The order of the levels of a linear potential with a Yukawa centre

In the continuum in three dimensions, H = −∇² + V(r) (ħ = 1, mass ½), with V(r) = r − e^(−0.5r)/r. A level's label starts with its number of radial nodes plus one. In what order do the lowest levels come, and how short a proof does each step have?

Bounds are rounded outwards (lower ones down, upper ones up), and each staircase's heights away from the curve that it bounds, sometimes with an extra margin. Gaps between levels come from the printed numbers.

At a fixed energy ε, w = √r times the radial function obeys w″ = Qw in the variable ln r, with Q = (ℓ + ½)² + r²(V − ε). By Sturm's theorem its zeros count the sector's levels below ε, and raising Q can only remove zeros. So a staircase above Q can prove that one level is below ε, and a staircase below Q that the next is above. The table lists consecutive levels from a validated integration, with the running number of states, not counting spin. It then gives the uncertified kinetic energy, the gap to the next level, between the middles of their intervals and relative to the lower one's kinetic energy, a separating ε, and the fewest steps found for the two staircases, with at most 60 each and round radii.

level | E between | states | ⟨T⟩ | gap | ε | steps
1s | 1.770 and 1.771 | 1 | 1.12 | 122% | 2.7 | 5 + 3
1p | 3.141 and 3.142 | 4 | 1.27 | 49% | 3.5 | 8 + 17
2s | 3.768 and 3.769 | 5 | 1.54 | 23% | 4.02 | 24 + 15
1d | 4.128 and 4.129 | 10 | 1.50 | 40% | 4.4 | 9 + 11
2p | 4.726 and 4.727 | 13 | 1.73 | 14% | 4.9 | 27 + 19
1f | 4.976 and 4.977 | 20 | 1.74 | 18% | 5.07 | 22 + 35
3s | 5.283 and 5.284 | 21 | 1.97 | 13% | 5.46 | 47 + 51
2d | 5.534 and 5.535 | 26 | 1.94 | 11% | 5.68 | 28 + 21
1g | 5.745 and 5.746 | 35 | 1.98 | – | – | –

Two of these pairs of staircases are written out below. On a step of height ±k², let a be k times its length in ln r. Then y = w′/w becomes k(y + k tanh a)/(k + y tanh a) for +k², and k(y − k tan a)/(k + y tan a) for −k². A finite first step starts w at y = k, and the last step adds a zero if it's entered with y < −k. A wall is an infinitely high step, which starts w at zero or ends the count. Each row gives the radius where a step ends, its height (proved in interval arithmetic), a, the new y and the zeros so far. The proof itself uses unrounded a and y.

For 1p < 3.5, Q = 2.25 − 3.5r² + r³ − r e^(−0.5r), and a staircase above Q must give at least one zero:
r | height | a | y | zeros
0.71 | 2.26 | – | 1.503 | 0
1.05 | 0.35 | 0.2315 | 1.038 | 0
1.35 | −1.07 | 0.2600 | 0.6021 | 0
1.7 | −2.35 | 0.3534 | 0.03203 | 0
2.85 | −3.67 | 0.9898 | −2.814 | 0
3.5 | 1.65 | 0.2639 | −5.709 | 0
4.5 | 22.03 | 1.180 | 289.5 | 1
∞ | wall | – | – | 1

For 2s > 3.5, Q = 0.25 − 3.5r² + r³ − r e^(−0.5r), and a staircase below Q must give at most one zero:
r | height | a | y | zeros
0.073 | 0.16 | – | 0.4000 | 0
0.15 | 0.03 | 0.1247 | 0.3276 | 0
0.235 | −0.14 | 0.1680 | 0.2300 | 0
0.32 | −0.35 | 0.1827 | 0.1126 | 0
0.4 | −0.58 | 0.1699 | −0.01760 | 0
0.5 | −0.89 | 0.2105 | −0.2201 | 0
0.6 | −1.24 | 0.2030 | −0.4683 | 0
0.7 | −1.62 | 0.1962 | −0.7782 | 0
0.82 | −2.1 | 0.2293 | −1.276 | 0
0.98 | −2.78 | 0.2972 | −2.334 | 0
1.2 | −3.73 | 0.3911 | −6.243 | 0
3 | −6.83 | 2.395 | −1.190 | 1
3.4 | −4.92 | 0.2776 | −2.152 | 1
3.8 | −1.53 | 0.1376 | −3.060 | 1
4.3 | 4.01 | 0.2475 | −4.090 | 1
5.1 | 14.54 | 0.6506 | −4.939 | 1
∞ | 41.46 | – | k ≈ 6.439 | 1

For 1d < 4.4, Q = 6.25 − 4.4r² + r³ − r e^(−0.5r), and a staircase above Q must give at least one zero:
r | height | a | y | zeros
1.15 | 6.26 | – | 2.502 | 0
1.6 | 1.31 | 0.3780 | 1.629 | 0
2 | −1.63 | 0.2849 | 0.9139 | 0
2.4 | −4.08 | 0.3683 | 0.1145 | 0
3.4 | −5.93 | 0.8482 | −2.513 | 0
3.9 | −1.9 | 0.1891 | −4.266 | 0
4.5 | 7.81 | 0.3999 | −7.627 | 0
5.6 | 43.55 | 1.443 | 51.28 | 1
∞ | wall | – | – | 1

For 2p > 4.4, Q = 2.25 − 4.4r² + r³ − r e^(−0.5r), and a staircase below Q must give at most one zero:
r | height | a | y | zeros
0.47 | 1 | – | 1.000 | 0
0.72 | −0.2 | 0.1907 | 0.6381 | 0
0.94 | −1.4 | 0.3155 | 0.2142 | 0
1.15 | −2.7 | 0.3313 | −0.3360 | 0
1.35 | −4 | 0.3207 | −1.059 | 0
1.7 | −6.3 | 0.5786 | −3.726 | 0
3.8 | −11.1 | 2.680 | −1.329 | 1
4.2 | −7 | 0.2648 | −2.369 | 1
4.7 | −1.8 | 0.1509 | −3.517 | 1
5.4 | 8.4 | 0.4024 | −4.493 | 1
∞ | 31 | – | k ≈ 5.568 | 1